The best order of 7 unequal inverse-square repellers in a linear harmonic trap

7 classical particles move on the x axis: 3 of kind A (charge q = 1, trap energy 2x²) and 4 of kind B (charge q = 2, trap energy 0.5x²). A pair at distance r adds qq′/r². Find the order in the ground state, and enclose its energy E₀.

Bounds, including the cost of other orders, are rounded outwards (lower ones down, upper ones up), and the closest rival's energy down and its slack up. Percentages come from the printed bounds.

Clusters first. Write each trap energy as kx²/2. The k total 16, so Lagrange's identity bounds the trap energy below by Σ_pairs kk′r²/32, and each pair can be minimized alone.
pair | number | energy | best r | minimum
AA | 3 | (1/2)r² + 1/r² | 1.189 | 1.4142
AB | 12 | (1/8)r² + 2/r² | 2 | 1.0000
BB | 6 | (1/32)r² + 4/r² | 3.364 | 0.7071
So E₀ ≥ 20.48. The sum of a triple's three such pair energies has the minimum (certified as below) AAA 5.196 (×1), AAB 3.715 (×12), BAB 2.739 (×18), BBB 2.598 (×4). Each pair lies in 5 triples, and dividing the total by 5 gives E₀ ≥ 21.89. The 35 clusters of 4, divided by 10, give 24.43. The 21 clusters of 5, divided by 10, give 27.14.

In a fixed order each pair energy is convex in x′ − x, so it lies above its tangent at trial positions, a constant force 2qq′/r³. The particles then decouple. With G the net force on one from the others, minimizing kx²/2 − Gx gives E ≥ E_trial − Σ (kx − G)²/(2k) for that whole order. Take BBAAABB at −3.2, −1.8, −0.7, 0, 0.7, 1.8, 3.2. For each later particle, a row gives the distance, the pair energy and the force on that particle.
B₁ | 1.4, 2.041, 2.915 | 2.5, 0.32, 0.256 | 3.2, 0.195, 0.122 | 3.9, 0.131, 0.067 | 5, 0.16, 0.064 | 6.4, 0.098, 0.031
B₂ | 1.1, 1.653, 3.005 | 1.8, 0.617, 0.686 | 2.5, 0.32, 0.256 | 3.6, 0.309, 0.171 | 5, 0.16, 0.064
A₃ | 0.7, 2.041, 5.831 | 1.4, 0.51, 0.729 | 2.5, 0.32, 0.256 | 3.9, 0.131, 0.067
A₄ | 0.7, 2.041, 5.831 | 1.8, 0.617, 0.686 | 3.2, 0.195, 0.122
A₅ | 1.1, 1.653, 3.005 | 2.5, 0.32, 0.256
B₆ | 1.4, 2.041, 2.915
particle | G | kx | slack
B₁ | −3.455 | −3.2 | 0.033
B₂ | −1.267 | −1.8 | 0.14
A₃ | −3.622 | −2.8 | 0.084
A₄ | 0 | 0 | 0
A₅ | 3.622 | 2.8 | 0.084
B₆ | 1.267 | 1.8 | 0.14
B₇ | 3.455 | 3.2 | 0.033
The rows' pair energies sum to 2.945 + 3.059 + 3.002 + 2.853 + 1.973 + 2.041, and the trap adds 15.440. The minimum for BBAAABB is therefore in [30.79, 31.32].

trial for BBAAABB | lower | upper | gap/E₀
equal spacing 1.1 from −3.3, matched to the equilibrium | −6 | 36 | 134%
equilibrium rounded to 0.1 | 30.79 | 31.32 | 1.7%
equilibrium rounded to 0.01 | 31.2778 | 31.2864 | 0.027%
equilibrium rounded to 0.001 | 31.285700 | 31.285743 | 0.00014%
Measured from the final upper bound, the cluster bounds leave 35%, 30%, 22% and 13%.

The closest rival, BAAABBB, taken at −2.5, −1.1, −0.4, 0.3, 1.2, 2.4, 3.8, has the unbalanced forces 0.17, −1.158, 0.819, −0.47, 0.665, 0.09, −0.216, so it can't go below its energy less its slack, 34.016 − 0.543 = 33.473. Certifying all 19 orders (up to reflection) at their equilibria, in interval arithmetic, took 0.04 s. The table has the lowest 14 and the highest two.
rank | order | spacings | E, at least
1 | BBAAABB | 1.44, 1.07, 0.72, 0.72, 1.07, 1.44 | 31.285739
2 | BAAABBB | 1.35, 0.74, 0.70, 0.93, 1.19, 1.37 | 33.98
3 | BABAABB | 1.33, 0.83, 0.84, 0.70, 1.06, 1.42 | 35.59
4 | BAABABB | 1.34, 0.72, 0.81, 0.82, 1.05, 1.40 | 36.32
5 | BABABAB | 1.32, 0.81, 0.83, 0.83, 0.81, 1.32 | 40.43
6 | ABAABBB | 0.83, 0.86, 0.68, 0.92, 1.18, 1.36 | 40.71
7 | BAABBAB | 1.33, 0.70, 0.78, 0.97, 0.79, 1.30 | 41.82
8 | AAABBBB | 0.74, 0.67, 0.83, 1.06, 1.14, 1.33 | 42.20
9 | AABABBB | 0.72, 0.79, 0.81, 0.92, 1.16, 1.35 | 42.88
10 | ABBAABB | 0.79, 0.99, 0.81, 0.68, 1.05, 1.41 | 43.58
11 | ABABABB | 0.81, 0.85, 0.80, 0.80, 1.05, 1.39 | 43.59
12 | AABBABB | 0.71, 0.76, 0.95, 0.78, 1.03, 1.38 | 46.38
13 | ABBABAB | 0.78, 0.97, 0.80, 0.82, 0.79, 1.31 | 48.85
14 | ABABBAB | 0.80, 0.84, 0.78, 0.95, 0.77, 1.29 | 49.53
18 | ABABBBA | 0.78, 0.83, 0.76, 0.93, 0.94, 0.75 | 58.84
19 | AABBBBA | 0.68, 0.72, 0.90, 0.91, 0.92, 0.74 | 62.50
The first equilibrium's energy is at most 31.285740. So 31.285739 ≤ E₀ ≤ 31.285740, and the ground state is BBAAABB. Any inequivalent order costs at least 2.6 more, about 8.3% of E₀.